Using the spin of an open shell in a 2-RDM bound: 9 electrons in 7 orbitals of the radical O[SH]Cl with its S–H5 bond stretched to 1.60 Å

The radical ClH₂OS (SMILES O[SH]Cl), with its S–H5 bond stretched from 1.36 to 1.60 Å. Bond lengths in Å: O–S 1.61; S–Cl 2.50. We keep 9 electrons in 7 localized ROHF/def2-SVP orbitals of the doublet, and freeze the other 34. Filled in the mean field: 1 = σ(O–S), 2 = p(O), 3 = σ(S–Cl), 4 = σ(S–H5). Half filled: 5 = σ*(S–Cl). Empty: 6 = σ*(S–H5), 7 = σ*(O–S).

H = Σ h_pq E_pq + ½ Σ (pq|rs)(E_pq E_rs − δ_qr E_ps), where E_pq = a_p†a_q + b_p†b_q, and a and b annihilate up and down electrons. Our bounds are for this finite model, defined by these rounded integrals, with h_pq = h_qp, (pq|rs) = (qp|rs) = (rs|pq) and all others zero. Repulsion integrals under 12 were replaced by their mean field. All energies are in millihartree.
h11 = −4494, h22 = −3755, h33 = −3106, h44 = −3290, h55 = −2517, h66 = −2738, h77 = −3310, h12 = 35, h13 = −79, h14 = −97, h15 = −3, h16 = 22, h17 = −225, h24 = 121, h25 = −1, h26 = −101, h34 = −88, h35 = −390, h36 = −43, h37 = 97, h45 = −3, h46 = −338, h47 = 87, h56 = 3, h57 = −4, h67 = 89
(11|11) = 763, (11|22) = 616, (11|33) = 329, (11|44) = 328, (11|55) = 268, (11|66) = 331, (11|77) = 581, (22|22) = 746, (22|33) = 256, (22|44) = 260, (22|55) = 222, (22|66) = 271, (22|77) = 491, (33|33) = 437, (33|44) = 326, (33|55) = 372, (33|66) = 314, (33|77) = 341, (44|44) = 565, (44|55) = 266, (44|66) = 503, (44|77) = 344, (55|55) = 392, (55|66) = 257, (55|77) = 278, (66|66) = 498, (66|77) = 342, (77|77) = 516
(12|12) = 52, (17|17) = 148, (26|26) = 17, (27|27) = 22, (34|34) = 16, (35|35) = 118, (36|36) = 13, (37|37) = 17, (46|46) = 135, (47|47) = 16, (57|57) = 12, (67|67) = 18
(11|13) = 18, (11|14) = 20, (11|16) = −16, (11|17) = 120, (11|24) = −22, (11|26) = 35, (11|35) = 79, (11|37) = −23, (11|46) = 70, (11|47) = −21, (11|67) = −34, (22|16) = −25, (22|17) = 173, (22|24) = −12, (22|26) = 73, (22|35) = 44, (22|37) = −15, (22|46) = 37, (22|47) = −16, (22|67) = −29, (33|17) = −48, (33|34) = 15, (33|35) = 27, (33|36) = 13, (33|37) = −16, (33|46) = 61, (44|12) = −19, (44|16) = 21, (44|17) = −51, (44|26) = −30, (44|34) = 14, (44|35) = 81, (44|36) = 15, (44|46) = −28, (44|47) = −13, (55|17) = −31, (55|35) = −45, (55|46) = 42, (66|12) = −12, (66|16) = 17, (66|17) = −41, (66|26) = −28, (66|35) = 77, (66|36) = 12, (66|46) = −51, (77|16) = −12, (77|17) = 54, (77|24) = −13, (77|26) = 22, (77|35) = 89, (77|37) = −16, (77|46) = 75, (77|67) = −14
(12|27) = 24, (12|67) = 13, (13|37) = −12, (16|17) = −18, (17|26) = 35, (17|35) = −25, (17|46) = −21, (17|67) = −15, (24|46) = −17, (26|46) = 12, (34|36) = 13, (35|46) = 33, (35|57) = 13, (47|67) = 14

How cheaply can we narrow the window on the energy E of the lowest doublet, and how much comes from its spin alone? The variational 2-RDM (two-electron reduced density matrix) lower bound, or bootstrap, is a semidefinite program. Its unknowns are the one- and two-body moments (expectation values), and it minimizes ⟨H⟩ under conditions that the true state meets. The moments that it finds, the minimizer, need not be those of any state. They can be taken real, and averaged over spin rotations. For an open shell, averaging over rotations makes the program smaller but the bound weaker. We start with the sum rules ⟨N⟩ = 9, ⟨E_pq N⟩ = 9⟨E_pq⟩ and ⟨S²⟩ = ¾, and with ⟨O†O⟩ ≥ 0 for every O that removes two electrons (the P condition), adds two (Q) or moves one (G). Our plan from the start is to take the state with Sz = S in place of the average over rotations. In the first step we compare that with some cheap conditions, and then we set a target for the gap. At each later step we try further conditions, going on to larger ones, up to a limit, if none gains much. We shortlist them by their results, and from that list keep the cheapest that meets the target, or else the cheapest that gains at least two thirds as much as the best.

For orbital 1, say, α1 = a1†a1, β1 = b1†b1, α1′ = 1 − α1, n1 = E11, m1 = 2 − n1, q1 = n1 − 1, S1 is its spin, and s1 projects on single occupation. A configuration lists the number of electrons in each orbital. The upper bound comes from a trial state, here the lowest doublet eigenvector, at −18874.293. Its main configurations, with their weights rounded down, are 2222100 96.5%, 2220120 1.7%, 0222102 0.66%, 1122111 0.21%, 2211210 0.20%, 2121120 0.11%. Numbers are computed in floating point unless they are called proved. Proved bounds are rounded outwards. Unproved energies and gains can be off by 1 in their last digit, as we round them so that they add up. Working uses the printed numbers, an expectation value given without working uses the unrounded moments, and a 0 may be a small number rounded.

Step 1. P, Q and G give −18876.752, which leaves a gap of 2.459. We show a few of the moments, rounded, in units of 10⁻⁴. We mostly pick ones that differ a lot from the trial state's, or that a test below depends on.
moment | meaning | trial state | minimizer
s5 | σ*(S–Cl) singly occupied | 9964 | 9915
m2m4 | holes in p(O) times holes in σ(S–H5) | 13 | 78
S4·S5 | spin correlation of σ(S–H5) and σ*(S–Cl) | 0 | 22
S5·S7 | spin correlation of σ*(S–Cl) and σ*(O–S) | −5 | 12
E73 | an electron from σ(S–Cl) to σ*(O–S) | 20 | −8
E42² | a pair from p(O) to σ(S–H5) | 37 | 56
E71E62 | electrons from σ(O–S) to σ*(O–S) and from p(O) to σ*(S–H5) | −900 | −1021
Against the trial state, the minimizer changes the terms of H that move no electrons by +4.17. Among the others, it saves most on moving two electrons from σ(O–S) and p(O) to σ*(S–H5) and σ*(O–S) (−0.84), then an electron from σ(S–Cl) to σ*(O–S) (−0.68), then a pair from σ(S–Cl) to σ*(O–S) (−0.64).

In this step we search separately for inequalities that involve the total spin, and reserve up to two numbered tests for them, even if other kinds of test promise more. To find the other numbered tests, we scan thousands of simple inequalities and equations at the minimizer, and pick a few that it breaks, favouring short ones with a large estimated gain. For contrast, we sometimes add one that it meets.

(1) While σ*(S–Cl) holds one electron, the other orbitals have spin 0 or 1, to make ½ in all. Then S5·S = ½(S² + S5² − (S − S5)²) is ¾ or −¼. So S5·S ≤ ¾ s5.
⟨S5·S⟩ = ⟨¾ s5 + S1·S5 + S2·S5 + S3·S5 + S4·S5 + S5·S6 + S5·S7⟩ = ¾(9915) + (−11) + 2 + (−17) + 22 + 6 + 12 ≈ 7450
⟨¾ s5 − S5·S⟩ = ¾(9915) − 7450 = −13.75, which is impossible. The trial state gives 11.7. Mixing in 13.75/25.45 ≈ 54% of the trial state would repair it, so alone it can close at most that much of the gap.

(2) Let T = S3 + S5, the spin of σ(S–Cl) and σ*(S–Cl), and R = S − T. They must couple to spin ½, so T·S = ½(S² + T² − R²) is 0 if T² = 0, and otherwise has these ranges: T² = ¾, −¼ to ¾; T² = 2, −½ to 1. So T² − T·S ≥ 0.
⟨T·R⟩ = ⟨S1·S3 + S2·S3 + S3·S4 + S3·S6 + S3·S7 + S1·S5 + S2·S5 + S4·S5 + S5·S6 + S5·S7⟩ = −7 + (−1) + (−4) + 1 + 5 + (−11) + 2 + 22 + 6 + 12 = 25
With T·S = T² + T·R, ⟨T² − T·S⟩ = ⟨−T·R⟩ = −25, which is impossible. The trial state gives 5.9.

Erdahl's T2 condition is ⟨O†O + OO†⟩ ≥ 0 for any sum O of products of a creator followed by two annihilators. The three-body terms cancel.
(3) This tests the amplitude for moving a pair from σ(S–H5) to σ*(S–H5) with the T2 operators u = b4†a2a6, v = b2†a4a6 and w = b6†a2a4, writing (u,v) for ⟨u†v + vu†⟩.
(u,u) = ⟨α2β4′α6 + α2′β4α6′⟩ = ⟨½ m2 − ¼ m2m4 − ¼ m2n6 + ¼ m4n6 + ⅓ S2·S4 + ⅓ S2·S6 + ⅓ S4·S6⟩ = ½(71) − ¼(78) − ¼(111) + ¼(795) + ⅓(−5) + ⅓(−20) + ⅓(−17) = 173
(v,v) = ⟨β2′α4α6 + β2α4′α6′⟩ = ⟨½ m4 − ¼ m2m4 + ¼ m2n6 − ¼ m4n6 + ⅓ S2·S4 + ⅓ S2·S6 + ⅓ S4·S6⟩ = ½(411) − ¼(78) + ¼(111) − ¼(795) + ⅓(−5) + ⅓(−20) + ⅓(−17) = 1
(w,w) = ⟨α2α4β6′ + α2′α4′β6⟩ = ⟨1 − ½ m2 − ½ m4 − ½ n6 + ¼ m2m4 + ¼ m2n6 + ¼ m4n6 + ⅓ S2·S4 + ⅓ S2·S6 + ⅓ S4·S6⟩ = 10000 − ½(71) − ½(411) − ½(452) + ¼(78) + ¼(111) + ¼(795) + ⅓(−5) + ⅓(−20) + ⅓(−17) = 9765
(u,v) = ⟨−a4†b4†b2a2⟩ = ⟨−½ E42²⟩ = −½(56) = −28
(u,w) = ⟨−a6†b6†b4a4⟩ = ⟨−½ E64²⟩ = −½(−2635) = 1317.5
(v,w) = ⟨a6†b6†b2a2⟩ = ⟨½ E62²⟩ = ½(−329) = −164.5
For O = 8u + 6v − w, (O,O) = 64(173) + 36(1) + 9765 + 96(−28) − 16(1317.5) − 12(−164.5) = −921, which is impossible. The trial state gives 289.

Braces limit O to some orbitals. Three sets in braces give the orbitals for each of O's three factors. Doublet or quartet limits O to that spin. We can ask that a few orbitals have a positive reduced density matrix, with only the electron numbers and spins that the other orbitals can complete. Its higher moments are new unknowns, shared with any other condition on those orbitals.
A condition's cost is its number of Lagrange multipliers: one for an equation or inequality, and r(r + 1)/2 for each spin block with r rows, which makes 3724 for P, Q and G. Its least eigenvalue is that of its matrix at the current minimizer, in the moments' units, with a row for each distinct product of operators. Its gain is the rise in the bound when we add it and solve again. A density matrix has a row for each allowed state. Higher moments are chosen to make the least eigenvalue as large as possible, even where kept conditions share them.
Instead of averaging over rotations, we can take the member |ψ⟩ of the multiplet with Sz = S. Its up and down moments are then separate unknowns, the sum rules say that N↑ − 5, N↓ − 4 and S₊ = Σ a_p†b_p annihilate it, and each block has one change in Sz instead of one spin.
To search for good orbitals for a type of condition, we estimate the gains of many choices, solve with up to three of the most promising, and list the best. Other candidates may just take the orbitals of a numbered test. In all we solve with 13 conditions, and list 9.
condition | cost | least eigenvalue | gain
(1) alone | 1 | – | 0.021
(3) with any coefficients | 6 | −8.7 | 0.068
(1) for every choice of orbitals | 7 | – | 0.021
(2) for every choice of orbitals | 21 | – | 0.084
T2 on {2,4,6}†{2,4}{4,6} | 276 | −9.4 | 0.092
quartet T2 on {2,4,6,7} | 300 | −15 | 0.194
density matrix of {1,3,5,7} | 847 | −0.97 | 0.427
T2 on {1,2,4,6,7}†{4,6}{1,2,4} | 1865 | −17 | 0.413
P, Q and G for Sz = S | 10675 | – | 0.980
Taking Sz = S gains most in this table, but we put a low cap on the others' cost. Adding all of T1 instead, as defined below, would gain 0.985 at a cost of 6958. As planned, we take Sz = S from now on, and the gap falls to 1.479. We set a target of 0.1.

Step 2. The unit is now 10⁻⁵.
moment | meaning | trial state | minimizer
m4n6 | holes in σ(S–H5) times electrons in σ*(S–H5) | 7584 | 7914
m4n7 | holes in σ(S–H5) times electrons in σ*(O–S) | 171 | 983
α5 − β5 | spin density of σ*(S–Cl) | 99482 | 99165
α6 − β6 | spin density of σ*(S–H5) | 4 | 197
E74² | a pair from σ(S–H5) to σ*(O–S) | −1743 | −5312

T1 is like T2, but for products of three annihilators. The negative eigenvalues of the whole T1 matrix, over spin orbitals, add up to −4211 in those units, with most weight on products of the orbitals 467 (11%), 146 (7%), 466 (7%) and 147 (5%).

(4) X = n6 − m4, the electrons in σ(S–H5) and σ*(S–H5) less 2, takes integer values, so X² ≥ X.
⟨X⟩ = ⟨n6 − m4⟩ = 4616 − 4080 = 536
⟨X²⟩ = ⟨α4′ + β4′ + α6 + β6 + 2 α4′β4′ − 2 α4′α6 − 2 β4′α6 − 2 α4′β6 − 2 β4′β6 + 2 α6β6⟩ = 2028 + 2052 + 2406 + 2209 + 2(1850) − 2(2021) − 2(1935) − 2(1923) − 2(2035) + 2(1999) = 565
⟨½X(X − 1)⟩ = ½(565) − ½(536) = 14.5, so it holds. The trial state gives 76.

(5) This tests the amplitude for moving a pair from σ*(S–H5) to σ*(O–S) with the T1 operators u = a4a6b6, v = a2a6b6 and w = a4a7b7.
(u,u) = ⟨α4α6β6 + α4′α6′β6′⟩ = ⟨α4′ − α4′α6 − α4′β6 + α6β6⟩ = 2028 − 2021 − 1923 + 1999 = 83
(v,v) = ⟨α2α6β6 + α2′α6′β6′⟩ = ⟨α2′ − α2′α6 − α2′β6 + α6β6⟩ = 290 − 288 − 119 + 1999 = 1882
(w,w) = ⟨α4α7β7 + α4′α7′β7′⟩ = ⟨α4′ − α4′α7 − α4′β7 + α7β7⟩ = 2028 − 215 − 169 + 884 = 2528
(u,v) = ⟨−a4†a2 + a4†a2α6 + a4†a2β6⟩ = −(−328) + (−328) + (−349) = −349
(u,w) = ⟨a7†b7†b6a6⟩ = 408
(v,w) = 0
For O = 6u + v − w, (O,O) = 36(83) + 1882 + 2528 + 12(−349) − 12(408) − 2(0) = −1686, which is impossible. The trial state gives 2718. So alone it can close at most 1686/4404 ≈ 38% of the gap.

(6) In a doublet, the spins of σ(S–Cl) and σ*(S–Cl) are correlated equally along every axis, since 3 S3z S5z − S3·S5 has spin 2, which can't couple ½ to ½.
⟨3 S3z S5z − S3·S5⟩ = ⟨−½ α3′α5 + ½ β3′α5 + ½ α3′β5 + a3†b5†b3a5 − ½ β3′β5⟩ = −½(127) + ½(411) + ½(47) + 44 − ½(471) = −26, which is impossible.

Spin-resolved P, Q and G count only the part of O|ψ⟩ whose spin equals its Sz = M ≥ 0. With O′ = [S₊, O] and O″ = [S₊, O′], its squared norm is ⟨O†O⟩ − ⟨O′†O′⟩/(2M + 2) + ⟨O″†O″⟩/(2(2M + 2)(2M + 3)). The quadrupole sum rules say that all two-body operators of spin 2 have zero expectation in a doublet.
We solve with 22 conditions, and list 12. From a long list like this one we also drop some at random, but never the best of all.
condition | cost | least eigenvalue | gain
(5) alone | 1 | – | 0.011
(5) with any coefficients | 6 | −46 | 0.012
(4) for every choice of orbitals | 21 | – | 0.000
T1 on {4,6,7} | 92 | −63 | 0.026
density matrix of {4,6,7} | 218 | – | 0.226
quadrupole sum rules | 231 | – | 0.061
density matrices of {1,4,6}, {1,6,7}, {2,4,6} and {4,6,7} | 872 | – | 0.341
T1 on {4,6}{1,6,7}{1,2,6,7} | 1350 | −186 | 0.177
spin-resolved Q | 1456 | −84 | 0.026
spin-resolved P | 1456 | −3.7 | 0.005
T1 on {1,2,4,6,7} | 2660 | −218 | 0.297
spin-resolved G | 6076 | −92 | 0.099
We keep the density matrices of {1,4,6}, {1,6,7}, {2,4,6} and {4,6,7}, and the gap falls to 1.138.

Step 3.
moment | meaning | trial state | minimizer
n6n7 | electrons in σ*(S–H5) times electrons in σ*(O–S) | 379 | 871
q5n7 | excess electrons in σ*(S–Cl) times electrons in σ*(O–S) | 10 | 403
α5 − β5 | spin density of σ*(S–Cl) | 99482 | 99195
α6 − β6 | spin density of σ*(S–H5) | 4 | 168
E71E62 | electrons from σ(O–S) to σ*(O–S) and from p(O) to σ*(S–H5) | −9002 | −9599

The negative eigenvalues of T1 add up to −2747, led by 467 (8%), 367 (8%), 146 (7%) and 137 (7%). Those of T2 add up to −19558, led by 7†46 (2%), 7†17 (2%), 4†37 (2%) and 6†17 (2%).

(7) In a doublet, the spins of σ(O–S) and σ*(S–H5) are correlated equally along every axis, since 3 S1z S6z − S1·S6 has spin 2, which can't couple ½ to ½.
⟨3 S1z S6z − S1·S6⟩ = ⟨−½ α1′α6 + ½ β1′α6 + ½ α1′β6 + a1†b6†b1a6 − ½ β1′β6⟩ = −½(207) + ½(177) + ½(129) + 7 − ½(163) = −25, which is impossible.

T2′ extends T2 by letting each of its two squares add its own single annihilators, on any of the same orbitals, to O.
We solve with 15 conditions, and list 11.
condition | cost | least eigenvalue | gain
density matrix of {3,4,6} | 218 | – | 0.028
quadrupole sum rules | 231 | – | 0.053
T2 on {3,5,7} | 1422 | −14 | 0.003
spin-resolved P | 1456 | −3.1 | 0.005
spin-resolved Q | 1456 | −77 | 0.035
T2′ on {3,5,7} | 1896 | −14 | 0.003
T1 on {1,2,4,6,7} | 2660 | −102 | 0.077
spin-resolved G | 6076 | −86 | 0.087
T2 on {1,3,5,7} | 8432 | −53 | 0.031
T1 on {1,2,3,4,6,7} | 8610 | −141 | 0.330
T2′ on {3,4,6,7}†{3,4,5}{4,5,6} | 8790 | −88 | 0.033
We keep T1 on {1,2,3,4,6,7}, and the gap falls to 0.808.

Step 4.
moment | meaning | trial state | minimizer
m2m3 | holes in p(O) times holes in σ(S–Cl) | 6 | 223
n6n7 | electrons in σ*(S–H5) times electrons in σ*(O–S) | 379 | 796
α5 − β5 | spin density of σ*(S–Cl) | 99482 | 99277
α6 − β6 | spin density of σ*(S–H5) | 4 | 114
E53E64 | electrons from σ(S–Cl) to σ*(S–Cl) and from σ(S–H5) to σ*(S–H5) | −6298 | −6747
Against the trial state, the minimizer changes the terms of H that move no electrons by +1.83. Among the others, it saves most on moving two electrons from σ(S–Cl) and σ(S–H5) to σ*(S–Cl) and σ*(S–H5) (−0.30), then two electrons from σ(O–S) and p(O) to σ*(S–H5) and σ*(O–S) (−0.26), then an electron from σ(S–Cl) to σ*(S–Cl) (−0.20).

The negative eigenvalues of T1 add up to −1646, led by 367 (8%), 137 (7%), 467 (6%) and 146 (6%). Those of T2 add up to −12333, led by 7†17 (2%), 7†46 (2%), 4†46 (2%) and 5†17 (2%).

(8) In a doublet, the spins of σ(S–H5) and σ*(S–H5) are correlated equally along every axis, since S4·S6 − 3 S4z S6z has spin 2, which can't couple ½ to ½.
⟨S4·S6 − 3 S4z S6z⟩ = ⟨½ α4′α6 − ½ β4′α6 − ½ α4′β6 − a4†b6†b4a6 + ½ β4′β6⟩ = ½(1986) − ½(1897) − ½(1874) − 119 + ½(2003) = −10, which is impossible.

We solve with 14 conditions, and list 12.
condition | cost | least eigenvalue | gain
density matrix of {3,5,7} | 218 | – | 0.007
quadrupole sum rules | 231 | – | 0.050
spin-resolved Q | 1456 | −69 | 0.031
spin-resolved P | 1456 | −15 | 0.002
spin-resolved G | 6076 | −77 | 0.073
T2 on {1,3,5,7}†{3,5,7}{1,3,5,7} | 7740 | −41 | 0.024
T2 on {1,3,5,7} | 8432 | −42 | 0.024
T1 on {1,3,4,5,6,7} | 8610 | −82 | 0.036
T2′ on {1,3,4,5,6,7}†{3,5,7}{1,3,5,7} | 20514 | −71 | 0.059
all of T1 | 23016 | −132 | 0.191
T2 on {1,2,4,6,7} | 33350 | −43 | 0.079
T2 on {1,2,3,4,5,6}†{3,5}{1,2,3,4,5,6,7} | 48732 | −101 | 0.161
We keep all of T1, and the gap falls to 0.617.

Step 5. The unit is now 10⁻⁴.
moment | meaning | trial state | minimizer
m4n7 | holes in σ(S–H5) times electrons in σ*(O–S) | 17 | 42
n6n7 | electrons in σ*(S–H5) times electrons in σ*(O–S) | 38 | 72
α5 − β5 | spin density of σ*(S–Cl) | 9948 | 9935
α6 − β6 | spin density of σ*(S–H5) | 0 | 6
E53E64 | electrons from σ(S–Cl) to σ*(S–Cl) and from σ(S–H5) to σ*(S–H5) | −630 | −668

The negative eigenvalues of T2 add up to −437, led by 4†46 (3%), 3†27 (3%), 7†17 (2%) and 3†35 (2%).

(9) In a doublet, the spins of p(O) and σ*(S–Cl) are correlated equally along every axis, since S2·S5 − 3 S2z S5z has spin 2, which can't couple ½ to ½.
⟨S2·S5 − 3 S2z S5z⟩ = ⟨½ α2′α5 − ½ β2′α5 − ½ α2′β5 − a2†b5†b2a5 + ½ β2′β5⟩ = ½(27) − ½(29) − ½(5) − 2 + ½(6) = −2.5, which is impossible.

condition | cost | least eigenvalue | gain
quadrupole sum rules | 231 | – | 0.044
spin-resolved Q | 1456 | −5.2 | 0.034
spin-resolved P | 1456 | 0.69 | 0.000
spin-resolved G | 6076 | −3.0 | 0.038
T2 on {1,2,4,6,7} | 33350 | −2.6 | 0.052
T2 on {1,2,3,4,5,6}†{3,5}{1,2,3,4,5,6,7} | 48732 | −3.7 | 0.087
We keep T2 on {1,2,3,4,5,6}†{3,5}{1,2,3,4,5,6,7}, and the gap falls to 0.530.

Step 6. The unit is now 10⁻⁵.
moment | meaning | trial state | minimizer
m4n7 | holes in σ(S–H5) times electrons in σ*(O–S) | 171 | 363
n6n7 | electrons in σ*(S–H5) times electrons in σ*(O–S) | 379 | 664
α3 − β3 | spin density of σ(S–Cl) | 362 | 404
α5 − β5 | spin density of σ*(S–Cl) | 99482 | 99368
E71E62 | electrons from σ(O–S) to σ*(O–S) and from p(O) to σ*(S–H5) | −9002 | −9301

The whole T1 matrix has hardly any negative part. The negative eigenvalues of T2 add up to −2825, led by 4†46 (4%), 7†17 (3%), 1†17 (2%) and 4†17 (2%).

(10) In a doublet, the spins of σ*(S–Cl) and σ*(O–S) are correlated equally along every axis, since 3 S5z S7z − S5·S7 has spin 2, which can't couple ½ to ½.
⟨3 S5z S7z − S5·S7⟩ = ⟨½ α5α7 − ½ β5α7 − ½ α5β7 + a5†b7†b5a7 + ½ β5β7⟩ = ½(982) − ½(172) − ½(990) + 32 + ½(80) = −18, which is impossible.

condition | cost | least eigenvalue | gain
quadrupole sum rules | 231 | – | 0.023
spin-resolved Q | 1456 | −13 | 0.008
spin-resolved P | 1456 | 7.8 | 0.000
spin-resolved G | 6076 | −17 | 0.024
T1 on {1,2,3,4,5,6} | 8610 | 3.3 | 0.000
T2 on {1,2,4,6}†{4,6,7}{1,2,4,7} | 14904 | −9.5 | 0.005
T2 on {1,2,4,6,7} | 33350 | −24 | 0.041
We keep T2 on {1,2,4,6,7}, and the gap falls to 0.489.

We stop here, at our limit of six steps.

The bound falls short of the target. All three spin-resolved conditions and the quadrupole sum rules, in place of our additions, would leave 1.239. Leaving out each addition in turn would lose 0.008, 0.000, 0.100, 0.076 and 0.041. For comparison, P, Q and G for Sz = S would leave 0.649 with all of T1 at a cost of 23016, or 0.028 with all of T2′ at a cost of 276276.

For the conditions that we kept, the Lagrange multipliers write H as a constant plus terms with nonnegative expectation values (a sum-of-squares certificate, too long to print). Rounding them and the trial state, checking in exact arithmetic and rounding the result outwards proves −18874.783 ≤ E ≤ −18874.293.
Evaluating the certificate in the trial state shows where the remaining gap is, rounded so as to add up: 0.060 in Q, 0.212 in G, 0.005 in the density matrices of {1,4,6}, {1,6,7}, {2,4,6} and {4,6,7}, 0.091 in all of T1, 0.059 in T2 on {1,2,3,4,5,6}†{3,5}{1,2,3,4,5,6,7} and 0.062 in T2 on {1,2,4,6,7}. The other conditions have under 0.001 each.